Ground-state energy of soft matter in the plane with the harmonic contact repulsion max(0, 1 − r/2.9)²

Identical classical particles lie in the plane at mean density 1, with the pair energy v(r) = max(0, 1 − r/2.9)². They may coincide. Bound e₀, the infimum of the energy per particle e over all periodic configurations, with any cell and any number of particles in it.

Bounds are rounded outwards (lower ones down, upper ones up). Unless stated otherwise, gaps come from the printed bounds.

Poisson summation gives, for any smooth and rapidly falling radial h,
e = [ĥ(0) − h(0)]/2 + ½ Σ n (v − h)(r) + ½ Σ m ĥ(k),
where n is the mean number of partners at distance r, m ≥ 0 is the Bragg intensity at |k| > 0 (1 for each reciprocal vector of a lattice), and transforms use exp(−2πik·x). The first term is Cohn and Kumar's bound if h ≤ v and ĥ ≥ 0. Numerically v̂(0) = 4.40347, and v̂ stays above −10⁻⁵ up to k = 4.

The best trial crystal from a wider scan, and four of its rivals, with each pair on a site costing v(0) = 1. Both v and e use the unrounded r, and e covers all shells, with the tail bounded.
crystal | per site | first three r (n) on other sites | v(r) | e, at most
triangular | 1 | 1.075 (6), 1.861 (6), 2.149 (6) | 0.396, 0.128, 0.0670 | 1.77702
square | 1 | 1 (4), 1.414 (4), 2 (4) | 0.429, 0.262, 0.0963 | 1.7870
honeycomb | 1 | 0.877 (3), 1.52 (6), 1.755 (3) | 0.486, 0.227, 0.156 | 1.7883
triangular | 2 | 1.52 (12), 2.632 (12), 3.039 (12) | 0.227, 0.00853, 0 | 1.911
kagome | 2 | 1.316 (8), 2.28 (8), 2.632 (12) | 0.298, 0.0458, 0.00853 | 1.928

A certificate of degree 3. With x = 0.5πr² and y = πk²/0.5, the transform takes x, x², x³ times e⁻ˣ to 1 − y, 2 − 4y + y², 6 − 18y + 9y² − y³ times 0.5^(−1) e⁻ʸ. So
h = (0.925 − 0.179x + 0.59x² − 0.048x³) e⁻ˣ has
ĥ = 0.5^(−1) (1.638 − 1.317y + 0.158y² + 0.048y³) e⁻ʸ.
Interval arithmetic proves h ≤ v and ĥ ≥ 0. It's nearly tight at r = 0.21 (v = 0.8604, h = 0.8541), r = 2.9 (v = 0, h = −1.673×10⁻⁵) and k = 0.57 (ĥ = 0.0042). With ĥ(0) = 3.2760 it gives e₀ ≥ 1.17.

Higher degrees, verified in the same way, with the best of five widths. Gaps are relative to the correlation energy, 0.4247, by which the upper bound undercuts the 2.2017 of uncorrelated particles. The shells (uncertified) are the first with a weight over 0.001 in the relaxed optimum, the cheapest n, m ≥ 0 that obey Poisson's formula to that degree. No configuration need have them.
degree | x/πr² | r (n) | k (m) | lower bound | gap | seconds (for that width)
3 | 0.5 | 0.21 (2.82), 2.899 (2241) | 0.575 (6.53) | 1.214 | 133% | 0.04
7 | 0.5 | 0.895 (2.7), 1.393 (5.51), 2.006 (7.7) | 0.836 (1.71), 1.202 (3.68) | 1.7598 | 4.1% | 0.04
15 | 0.5 | 1.036 (5.18), 1.535 (1.02), 1.84 (7.44) | 0.819 (0.66), 1.139 (5.83) | 1.77094 | 1.4% | 0.09
27 | 0.5 | 1.032 (5.09), 1.473 (0.8), 1.795 (5.53) | 0.82 (0.69), 1.142 (5.79) | 1.77157 | 1.3% | 0.2
41 | 0.8 | 1.033 (5.11), 1.456 (0.68), 1.779 (5.07) | 0.82 (0.68), 1.141 (5.8) | 1.77158 | 1.3% | 0.3
So 1.77158 ≤ e₀ ≤ 1.77702.

The gap, from unrounded values, shell by shell in the best trial state:
shell | n or m | share of gap
r = 1.075 | 6 | 1.1%
r = 1.861 | 6 | under 0.1%
r = 2.149 | 6 | 0.7%
k = 1.075 | 6 | 78.6%
k = 1.861 | 6 | 0.1%
k = 2.149 | 6 | 0.1%
Farther shells supply 19.4%.

The last h also proves e₀ ≥ 2.162489ρ − 0.390909 at every density ρ.